Sturmian bounds for HeH₇⁸⁺ as a piece of the face-centred cubic lattice

Nuclei 1–8, of charges 1, 1, 1, 1, 2, 1, 1, 1, are fixed at (0,0,0), (0,0,2), (0,1,1), (1,0,1), (1,1,2), (1,2,1), (2,1,1) and (2,2,0), in units of 0.6/√2. An electron in ℝ³, at distances r₁, …, r₈ from them, has H = −½Δ − 1/r₁ − 1/r₂ − 1/r₃ − 1/r₄ − 2/r₅ − 1/r₆ − 1/r₇ − 1/r₈ in atomic units. We enclose its ground energy E.

Bounds are rounded outwards (lower ones down, upper ones up), and the ratios Mv/v up for E's lower bound and down for its upper one. Gaps and percentages of −E come from the printed bounds.

The point group Cs makes the sites within {3,4} and {6,7} equivalent. The table gives the distances Rᵢⱼ, the potential of the other charges Zⱼ, and ⟨H⟩ (rounded up) in each nucleus's own 1s orbital. Distances, overlaps and matrices are shown rounded, but used unrounded.
site | to 1 | to 2 | to 3 | to 4 | to 5 | to 6 | to 7 | to 8 | Σ Zⱼ/Rᵢⱼ | 1s energy
1 | 0 | 0.849 | 0.6 | 0.6 | 1.04 | 1.04 | 1.04 | 1.2 | 9.19 | −6.54
2 | 0.849 | 0 | 0.6 | 0.6 | 0.6 | 1.04 | 1.04 | 1.47 | 10.5 | −6.75
3 | 0.6 | 0.6 | 0 | 0.6 | 0.6 | 0.6 | 0.849 | 1.04 | 12.1 | −7.17
5 | 1.04 | 0.6 | 0.6 | 0.6 | 0 | 0.6 | 0.6 | 1.04 | 10.3 | −10.5
6 | 1.04 | 1.04 | 0.6 | 0.849 | 0.6 | 0 | 0.6 | 0.6 | 11.4 | −7.03
8 | 1.2 | 1.47 | 1.04 | 1.04 | 1.04 | 0.6 | 0.6 | 0 | 8.70 | −6.35
Site 5 gives E ≤ −10.5, and merging all 9 units of charge gives E ≥ −40.5.

In the inner product of −½Δ + k²/2, k/rᵢ = Σₙ Pᵢₙ/n, where Pᵢₙ projects on the n² Sturmians of shell n about site i (hydrogen orbitals, all with exponent k). So H ≥ −k²/2 exactly when K = Σ ZᵢPᵢₙ/n is at most k (Birman–Schwinger). Past shell N, replacing 1/n by 1/(N+1) raises K and gives a lower bound on E, while replacing it by 0 gives an upper bound. As Σₙ Pᵢₙ = 1, either leaves a finite matrix.

For N = 1, K ≤ 4.5 + ½Σ ZᵢPᵢ₁, and that sum's nonzero eigenvalues are those of Mᵢⱼ = S(Rᵢⱼ)Zⱼ, with the overlap S(R) = (1+kR)e^(−kR). For a positive v, the top one lies between the least and greatest (Mv)ᵢ/vᵢ (Collatz–Wielandt). At k = 5.7, S(0.6) = 0.145, S(0.849) = 0.046, S(1.04) = 0.019, S(1.2) = 0.0084 and S(1.47) = 0.0022. Here are M, with its columns summed over equivalent sites, and a v:
M | 1 | 2 | 3,4 | 5 | 6,7 | 8 | v | Mv/v
1 | 1 | 0.046 | 0.289 | 0.037 | 0.037 | 0.008 | 1 | 1.456
2 | 0.046 | 1 | 0.289 | 0.289 | 0.037 | 0.002 | 1 | 1.954
3 | 0.145 | 0.145 | 1.145 | 0.289 | 0.191 | 0.019 | 1 | 2.222
5 | 0.019 | 0.145 | 0.289 | 2 | 0.289 | 0.019 | 2 | 2.380
6 | 0.019 | 0.019 | 0.191 | 0.289 | 1.145 | 0.145 | 1 | 2.096
8 | 0.008 | 0.002 | 0.037 | 0.037 | 0.289 | 1 | 1 | 1.411
So K ≤ 4.5 + 2.380/2 ≤ 5.7, and E ≥ −16.245.
For the upper bound, K ≥ Σ ZᵢPᵢ₁. At k = 3.45, S(0.6) = 0.387, S(0.849) = 0.210, S(1.04) = 0.127, S(1.2) = 0.082 and S(1.47) = 0.038. Here are M, with its columns summed over equivalent sites, and a v:
M | 1 | 2 | 3,4 | 5 | 6,7 | 8 | v | Mv/v
1 | 1 | 0.210 | 0.775 | 0.254 | 0.254 | 0.082 | 6 | 3.572
2 | 0.210 | 1 | 0.775 | 0.775 | 0.254 | 0.038 | 8 | 3.695
3 | 0.387 | 0.387 | 1.387 | 0.775 | 0.598 | 0.127 | 10 | 3.538
5 | 0.127 | 0.387 | 0.775 | 2 | 0.775 | 0.127 | 13 | 3.478
6 | 0.127 | 0.127 | 0.598 | 0.775 | 1.387 | 0.387 | 9 | 3.583
8 | 0.082 | 0.038 | 0.254 | 0.254 | 0.775 | 1 | 5 | 3.723
So K reaches 3.478 ≥ 3.45, and E ≤ −5.95125.

More shells, with k tuned, give these bounds in interval arithmetic. Only functions invariant under Cs are needed, as the ground state is positive.
N | functions | tail 9/(N+1) | lower | upper | gap/(−E) | time
1 | 6 | 9/2 | −16.0 | −6.1 | 80% | 40 ms
2 | 26 | 3 | −12.9 | −9.9 | 24% | 30 ms
3 | 68 | 9/4 | −12.48 | −11.78 | 5.7% | 40 ms
4 | 140 | 9/5 | −12.41 | −12.22 | 1.5% | 60 ms
6 | 406 | 9/7 | −12.377 | −12.335 | 0.34% | 0.2 s
8 | 888 | 1 | −12.369 | −12.350 | 0.15% | 0.9 s
10 | 1650 | 9/11 | −12.366 | −12.354 | 0.097% | 4.6 s
From N = 6 to 10 the gap falls like N^−2.5. The upper bound passes site 5's −10.5 by N = 3. An uncertified Ritz calculation in 389 Gaussians gives −12.361.

A cut only misprices the weight beyond it. Here, uncertified, are the N = 10 trial state's weights ⟨Pᵢₙ⟩ in percent, the Gaussians' ⟨1/rᵢ⟩ = −∂E/∂Zᵢ, and the same derivative of the N = 2 lower bound.
site | n=1 | 2 | 3 | 4 | 5 | n>5 | ⟨1/rᵢ⟩ | at N=2
1 | 6.2 | 26.3 | 40.4 | 20.0 | 3.6 | 3.5 | 1.27 | 1.43
2 | 14.8 | 41.3 | 34.3 | 7.1 | 1.3 | 1.2 | 1.60 | 1.77
3 | 28.7 | 48.8 | 19.6 | 1.3 | 0.7 | 0.9 | 1.97 | 2.05
5 | 48.8 | 40.6 | 9.8 | 0.3 | 0.2 | 0.3 | 2.38 | 2.80
6 | 21.1 | 45.5 | 27.9 | 3.6 | 1.0 | 0.9 | 1.78 | 1.88
8 | 3.8 | 19.4 | 37.7 | 27.2 | 7.1 | 4.8 | 1.14 | 1.36
So ⟨−½Δ⟩ ≈ −12.36 + 1.27 + 1.60 + 2×1.97 + 2×2.38 + 2×1.78 + 1.14 ≈ 3.9. Cutting only some sites from 8 shells to 2 drops the lower bound from −12.37 to −12.52 for {8} (1.2% of −E), −12.48 for {1} (0.89%), −12.42 for {6,7} (0.40%), −12.41 for {2} (0.32%), −12.40 for {3,4} (0.24%) and −12.38 for {5} (0.081%).